Partition function of an Ising ferromagnet on a 3×5 patch of the triangular lattice

Spins σ = ±1 on sites a to o have H = −ΣJσσ′ over 30 bonds.
J = 1: ab, af, ag, bc, bg, bh, cd, ch, ci, de, di, dj, ej, fg, fk, fl, gh, gl, gm, hi, hm, hn, ij, in, io, jo, kl, lm, mn, no
Bound ln Z at kT = 2.

Bounds are rounded outwards (lower ones down, upper ones up), and the gaps between them come from the printed numbers.

As a trial state, keep only the tree ag, bh, ch, dj, ej, fg, gh, gl, gm, hi, ij, in, io, kl. Correlations multiply along it, with t = tanh(1/2) = 0.4621, so the other bonds' J⟨σσ⟩ are: ab via gh, t³; af via g, t²; bc via h, t²; bg via h, t²; cd via hij, t⁴; ci via h, t²; de via j, t²; di via j, t²; fk via gl, t³; fl via g, t²; hm via g, t²; hn via i, t²; jo via i, t²; lm via g, t²; mn via ghi, t⁴; no via i, t². Gibbs–Bogoliubov adds (12t² + 2t³ + 2t⁴)/T to 15 ln 2 + 14 ln cosh(1/2), so ln Z ≥ 13.504. Retuning the tree's correlations gives 16.239, with hi moving most, to 0.98.

If a random tree contains each bond with probability ρ, then H is the mean of tree models with couplings J/ρ, and convexity bounds ln Z from above. With the three trees
ab, af, bc, cd, de, di, fg, fk, fl, hi, hm, ij, jo, mn
ag, bg, bh, cd, ch, ci, dj, ej, fl, gl, gm, jo, kl, no
af, bc, bh, de, di, ej, fg, gh, gm, hn, in, io, kl, lm
equally likely, ln Z ≤ 15 ln 2 + 6 ln cosh(3/2) + 8 ln cosh(3/4) ≤ 17.596. Over all 2,844,577 spanning trees, ρ is the effective resistance: it runs from about 0.39 on gh to about 0.61 on de. The unrounded values give 17.319.

Any n sites can hold Σρ ≤ n − 1, and within that limit the best ρ evens out |J|/ρ. Taking the densest part each time, and then contracting it, gives the bonds among a, b, c, d, f, g, h, i, j, l, m, n, o, with Σ|J| = 26 for twelve tree bonds; then de, ej, fk, kl, with Σ|J| = 4 for two tree bonds. So ln Z ≤ 15 ln 2 + 12 ln cosh(13/12) + 2 ln cosh(1) ≤ 17.249, whatever the signs.

Splitting Z by the relative signs of some spins merges them into one, which feels the sum of their fields. Each line bounds one branch's ln Z with its own best ρ, after any constant ΣJσσ′/T among the merged spins.
b = h: field a + 2c + 2g + i + m + n; 1/2 + 14 ln 2 + 11 ln cosh(25/22) + 2 ln cosh(1) ≤ 17.026
b = −h: field a − i − m − n; −1/2 + 14 ln 2 + 13 ln cosh(25/26) ≤ 14.467
b = h = n: field a + 2c + 2g + 2i + 2m + o; 1 + 13 ln 2 + 4 ln cosh(5/4) + 6 ln cosh(7/6) + 2 ln cosh(1) ≤ 16.818
b = h = −n: field a + 2c + 2g − o; 13 ln 2 + 12 ln cosh(1) ≤ 14.217
b = −h = n: field a + o; −1 + 13 ln 2 + 10 ln cosh(9/10) + 2 ln cosh(1/2) ≤ 11.850
b = −h = −n: field a − 2i − 2m − o; 13 ln 2 + 12 ln cosh(1) ≤ 14.217
b = h = n = g: field 2a + 2c + f + 2i + l + 3m + o; 2 + 12 ln 2 + ln cosh(3/2) + 2 ln cosh(5/4) + 6 ln cosh(7/6) + 2 ln cosh(1) ≤ 16.709
b = h = n = −g: field 2c − f + 2i − l + m + o; 12 ln 2 + 2 ln cosh(5/4) + 3 ln cosh(7/6) + ln cosh(1) + 4 ln cosh(7/8) + ln cosh(1/2) ≤ 13.210
b = h = −n = g: field 2a + 2c + f + l + m − o; 1 + 12 ln 2 + 11 ln cosh(1) ≤ 14.090
b = h = −n = −g: field 2c − f − l − m − o; −1 + 12 ln 2 + 6 ln cosh(1) + 4 ln cosh(7/8) + ln cosh(1/2) ≤ 11.409
b = −h = n = g: field 2a + f + l + m + o; −1 + 12 ln 2 + 5 ln cosh(1) + 5 ln cosh(9/10) + ln cosh(1/2) ≤ 11.406
b = −h = n = −g: field −f − l − m + o; −1 + 12 ln 2 + 5 ln cosh(9/10) + 4 ln cosh(7/8) + 2 ln cosh(1/2) ≤ 10.726
b = −h = −n = g: field 2a + f − 2i + l − m − o; 12 ln 2 + 11 ln cosh(1) ≤ 13.090
b = −h = −n = −g: field −f − 2i − l − 3m − o; 12 ln 2 + ln cosh(3/2) + 9 ln cosh(1) + ln cosh(1/2) ≤ 13.198
The table sums Z over these branches and those of further splits, giving each its own retuned tree for the lower bound. The spins are picked greedily for the upper bound, in an untimed search. Gaps are relative to ln Z − 15 ln 2, which by enumeration is 6.025.
spins merged | ln Z ≥ | ln Z ≤ | gap | time
bh | 16.255 | 17.101 | 14% | 0.1 s
bhn | 16.265 | 16.963 | 12% | 0.2 s
bhng | 16.298 | 16.868 | 9.5% | 0.4 s
bhngf | 16.330 | 16.766 | 7.2% | 0.9 s
bhngfi | 16.351 | 16.671 | 5.3% | 1 s
bhngfij | 16.383 | 16.569 | 3.1% | 2 s
bhngfijd | 16.402 | 16.496 | 1.6% | 4 s

Of 16 rings of 3 bonds, none is frustrated; of 18 rings of 4 bonds, none is frustrated. Enumeration gives the levels −30 (×2), −26 (×4), −24 (×4), −22 (×30), … and ln Z = 16.422. Bethe's choice ρ = 1 gives 14.001, which the bounds already show to be too low. At other temperatures, without branching, ln Z is bounded as follows.
T | tree ≥ | exact | reweighted ≤
8 | 10.53 | 10.67 | 10.90
4 | 11.20 | 11.65 | 12.32
1 | 30.73 | 30.74 | 30.89
1/2 | 60.69 | 60.69 | 60.70